A moment bootstrap for the infinite-U Hubbard model on a branched chain with five sites per cell at n = 3/5

Spin-½ electrons move on an infinite one-dimensional lattice with sites A, B, C, D and E in each cell, and the operators c are projected so that no site is doubly occupied. Each cell's bonds, with the far end's cell offset in brackets, are of three types:
  α: A–C, A–D
  β: B–E
  γ: D–E, E–C(1)
Coordination numbers are 2 for A, C and D, 1 for B, and 3 for E.

  H = −Σ_bonds t T_ij,

with T_ij = Σ_σ (c†_iσ c_jσ + h.c.) and n_i = n_i↑ + n_i↓. Here t = 1. There are n = 3/5 electrons per site, or 3 per cell, and e is the ground-state energy per site. Which families of operators raise the lower bound on e most?

Bounds on e are rounded outwards (lower ones down, upper ones up). Gaps and percentages come from the rounded bounds.

For any operators O_a, the matrix ⟨O_a† O_b⟩ is positive semidefinite. The expectation values (moments) of a ground state averaged over the symmetries of H obey this. So the least energy of all symmetric moments that do, and that have the given density, is a lower bound, which a sum of squares certifies. Sites are named by position, so B1 is site B of cell 1. The equations of motion
  [c↑(A0), H] = −[c↑(C0) + c↑(D0)] + 0.5 n(A0) [c↑(C0) + c↑(D0)] − (S(A0)·σ [c(C0) + c(D0)])↑,
  [c↑(B0), H] = −c↑(E0) + 0.5 n(B0) c↑(E0) − (S(B0)·σ c(E0))↑,
  [c↑(C1), H] = −[c↑(E0) + c↑(A1)] + 0.5 n(C1) [c↑(E0) + c↑(A1)] − (S(C1)·σ [c(E0) + c(A1)])↑
suggest which O to try, with S_i the spin at i and σ the Pauli matrices.

Positive density matrices on single bonds, kept throughout, give e ≥ −0.8531. At that optimum the amplitudes g = ⟨c†_i↑ c_j↑⟩ around site E have Σg² = 0.1402² + 2 × 0.2478² ≈ 0.142, within Pauli's limit ⟨n↑⟩(1 − ⟨n↑⟩) = 0.217 × 0.783 ≈ 0.170. Operators are taken from windows: those of radius 0 to 3, counted in bonds, around the sites A0 C0 hold 2, 4, 7 and 10 sites. Taking as O every c_i and c†_i in the largest window gives −0.8126. That optimum has Σg² = 0.177² + 2 × 0.202² ≈ 0.113. The site is empty, spin up or spin down with probabilities 0.391, 0.3045 and 0.3045, and Cauchy–Schwarz limits Σg² to 0.391 × 0.3045 ≈ 0.119. With windows of radius 0, 1, 2 and 3 this bound is −0.8531, −0.8528, −0.8199 and −0.8126.

Upper bounds come from trial states. Uncorrelated sites, filled at random, have energy 0. A Fermi sea with one fixed spin direction on each site (a net spin of 0.30 per site) gives e ≤ −0.5972. A matrix-product state of bond dimension 16 gives e ≤ −0.6005, with Sᶻ = 1/2 per cell. A gap is the distance from a lower bound to −0.6005, relative to the energy 0.6005 gained over the uncorrelated sites.

Each round now tries every remaining family and keeps the best. One-site operators fill the window of radius 3, and the others that of radius 2, which has 6 bonds. Here a pair i, j is a bond; a triple i, j, k is any three connected sites; l is two bonds from i; ñ_i = n_i − 2/3. Adjoints and all spin components are included. The 4-site ρ is the density matrix of the sites A0 B0 D0 E0. A ground state also has ⟨[H, O]⟩ = 0, which is tried for number-conserving O of low degree whose equation needs no new moments. Each entry is the rise of the rounded lower bound, in percent of the distance 0.2121 from −0.8126 to the upper bound, and 0 stands for anything under 0.05.
family | new moments at first | round 1 | round 2 | round 3 | round 4
{n_i, S_i, c†_i c_j} | 136 | 86.7 | kept | kept | kept
c_i c_j | 24 | 2.3 | 0 | 0 | 0
ñ_i c_j | 93 | 65.7 | 0 | 0 | 0
S_i c_j | 128 | 75.8 | 0 | 0 | 0
ñ_i ñ_j | 16 | 0 | 1.0 | 0.1 | kept
c†_i c_j c_k | 489 | 49.4 | 0.9 | 0 | 0
c_i c_j c_k | 113 | 0 | 0 | 0 | 0
S_i c_l | 145 | 1.6 | 0 | 0 | 0
4-site ρ | 92 | 72.4 | 3.3 | kept | kept
⟨[H, O]⟩ = 0 | 0 | no equations | 0.8 | 0.1 | 0.1
Once {n_i, S_i, c†_i c_j} is in, the gain from ñ_i ñ_j grows from 0% to 1.0%. Once {n_i, S_i, c†_i c_j} is in, the gain from ⟨[H, O]⟩ = 0 grows from 0% to 0.8%. Most of what S_i c_j offered in round 1 is also supplied by {n_i, S_i, c†_i c_j}. Most of what 4-site ρ offered in round 1 is also supplied by {n_i, S_i, c†_i c_j}.

In the ladder each row adds to those above it. The last columns are some uncertified means at one optimum. Sums and limits use their unrounded values.
added | moments | largest matrix | seconds for this solve alone | lower bound | gap | T_ij on α | T_ij on β | T_ij on γ | S_i·S_j on β | S_i·S_j on γ | Σg² | its Cauchy–Schwarz limit
bonds only | 13 | 2 | <0.1 | −0.8531 | 42% | 0.861 | 0.561 | 0.991 | −0.079 | 0.000 | 0.142 | 0.123
c_i | 33 | 10 | <0.1 | −0.8126 | 35% | 0.868 | 0.710 | 0.808 | −0.068 | −0.042 | 0.113 | 0.119
{n_i, S_i, c†_i c_j} | 169 | 23 | <0.1 | −0.6287 | 4.7% | 0.663 | 0.684 | 0.566 | −0.045 | −0.028 | 0.069 | 0.125
4-site ρ | 235 | 23 | 0.1 | −0.6218 | 3.5% | 0.660 | 0.681 | 0.554 | −0.037 | −0.035 | 0.067 | 0.125
ñ_i ñ_j | 277 | 29 | 0.1 | −0.6216 | 3.5% | 0.660 | 0.679 | 0.555 | −0.037 | −0.034 | 0.067 | 0.125
⟨[H, O]⟩ = 0 | 277 | 29 | 0.1 | −0.6213 | 3.5% | 0.661 | 0.664 | 0.560 | −0.034 | −0.045 | 0.067 | 0.125
all the others at once | 1715 | 82 | 3 | −0.6179 | 2.9% | 0.666 | 0.665 | 0.546 | −0.125 | −0.077 | 0.065 | 0.125

From the bound −0.6213 after round 4, leaving out {n_i, S_i, c†_i c_j} costs 0.0377; 4-site ρ costs 0.0039; ñ_i ñ_j costs 0.0003; ⟨[H, O]⟩ = 0 costs 0.0003; c_i costs next to nothing.

The gap 0.0174 of the best bound splits among the terms of H by the difference of their uncertified means:
term | coefficient per site | mean in the bound | in the best trial state | part of the gap
T_ij on α bonds | −0.4 | 0.66607 | 0.65145 | 0.00585
T_ij on β bonds | −0.2 | 0.66509 | 0.68738 | −0.00446
T_ij on γ bonds | −0.4 | 0.54600 | 0.50635 | 0.01586
These approximate parts add up to 0.01725.

Result: −0.6179 ≤ e ≤ −0.6005, a gap of 2.9%.